Which solvable potential comes closest to the field of a Gaussian charge?

In the continuum in three dimensions, H = −½∇² + V(r) in atomic units, with V(r) = −erf(r)/r. With n radial nodes, bound the levels (n = 0, ℓ = 4), (n = 3, ℓ = 0), (n = 0, ℓ = 6) and (n = 2, ℓ = 3) by pointwise comparison with solvable potentials. Errors, in brackets, are relative to the binding energy.

Bounds are rounded outwards (lower ones down, upper ones up). Errors and the gap come from the printed numbers; errors marked "under" are worst cases, rounded up.

Let U be V plus the centrifugal term. If U − W ≥ c everywhere, min–max puts each level above c plus W's level, and U − W ≤ c puts it below. Each c is proved in interval arithmetic, for rounded parameters. Only some of the forms tried are listed. On each side the last is the best, leaving aside any that barely improves on a simpler one. Errors are measured from the middle of the node count's interval.

For n = 0, ℓ = 4, U = −erf(r)/r + 10/r², and a validated node count gives −0.0200000000 < E < −0.0199999999.
- The Coulomb form, W = ½[s(s − 1)/r² − b/r], has the level ½[−b²/(2n + 2s)²]. With s = 5 and b = 2: W = 10/r² − 1/r and U − W ≥ 0, tightest at r = ∞. Adding ½[−(2/10)²] ≈ −0.020000000000 gives E ≥ −0.02000000000 (under 6×10⁻⁷%).
- From below, the search found no gain from moving s away from 5 in the Coulomb form.
- The oscillator form, W = ½[s(s − 1)/r² + b²r²], has the level ½[b(4n + 2s + 1)]. With s = 5 and b = 0.00611: W = 10/r² + 0.00001866605r² and U − W ≤ −0.05013, tightest at r ≈ 30. Adding ½[0.00611·11] ≈ 0.03361 gives E ≤ −0.0165 (17%).
- Kratzer, with s = 5.06 and b = 2.04: W = 10.2718/r² − 1.02/r and U − W ≤ 0.000368, tightest at r ≈ 27. Adding ½[−(2.04/10.12)²] ≈ −0.0203175 gives E ≤ −0.019949 (0.25%).
The gap is 0.26%. At the radii below, the best lower curve is within 10⁻¹² of U. This is how far the other lies from it:
r | 13 | 19 | 27 | 36 | 47
probability inside r | 2% | 15% | 52% | 85% | 98%
Kratzer, above | 0.000438 | 0.000068 | 1×10⁻⁷ | 0.000022 | 0.000066

For n = 3, ℓ = 0, U = −erf(r)/r, and a validated node count gives −0.02812 < E < −0.02811.
- Coulomb, with s = 1 and b = 2: W = −1/r and U − W ≥ 0, tightest at r = ∞. Adding ½[−(2/8)²] ≈ −0.03125 gives E ≥ −0.0313 (11%).
- Oscillator, with s = 1 and b = 0.00232: W = 0.0000026912r² and U − W ≤ −0.02628, tightest at r ≈ 57. Adding ½[0.00232·15] ≈ 0.01740 gives E ≤ −0.0088 (69%).
- Kratzer, with s = 1.37 and b = 2.04: W = 0.25345/r² − 1.02/r and U − W ≤ 0.0004, tightest at r ≈ 25. Adding ½[−(2.04/8.74)²] ≈ −0.02724 gives E ≤ −0.0268 (4.7%).

For n = 0, ℓ = 6, U = −erf(r)/r + 21/r², and a validated node count gives −0.0102040817 < E < −0.0102040816.
- Coulomb, with s = 7 and b = 2: W = 21/r² − 1/r and U − W ≥ 0, tightest at r = ∞. Adding ½[−(2/14)²] ≈ −0.010204081633 gives E ≥ −0.01020408164 (under 6×10⁻⁷%).
- Oscillator, with s = 7 and b = 0.00242: W = 21/r² + 0.0000029282r² and U − W ≤ −0.02703, tightest at r ≈ 56. Adding ½[0.00242·15] ≈ 0.01815 gives E ≤ −0.0088 (14%).
- Kratzer, with s = 7.04 and b = 2.02: W = 21.2608/r² − 1.01/r and U − W ≤ 0.00009586, tightest at r ≈ 52. Adding ½[−(2.02/14.08)²] ≈ −0.01029123 gives E ≤ −0.0101953 (0.086%).

For n = 2, ℓ = 3, U = −erf(r)/r + 6/r², and a validated node count gives −0.0138888790 < E < −0.0138888788.
- Coulomb, with s = 4 and b = 2: W = 6/r² − 1/r and U − W ≥ 0, tightest at r = ∞. Adding ½[−(2/12)²] ≈ −0.01388888889 gives E ≥ −0.0138888889 (0.000072%).
- Oscillator, with s = 4 and b = 0.0016: W = 6/r² + 0.00000128r² and U − W ≤ −0.02051, tightest at r ≈ 73. Adding ½[0.0016·17] ≈ 0.01360 gives E ≤ −0.0069 (50%).
- Kratzer, with s = 4.07 and b = 2.02: W = 6.24745/r² − 1.01/r and U − W ≤ 0.000102, tightest at r ≈ 49. Adding ½[−(2.02/12.14)²] ≈ −0.013843 gives E ≤ −0.01374 (1.1%).

By these comparisons, the step from (n = 3, ℓ = 0) up to (n = 0, ℓ = 4) is between 0.0068 and 0.0114, which proves their order.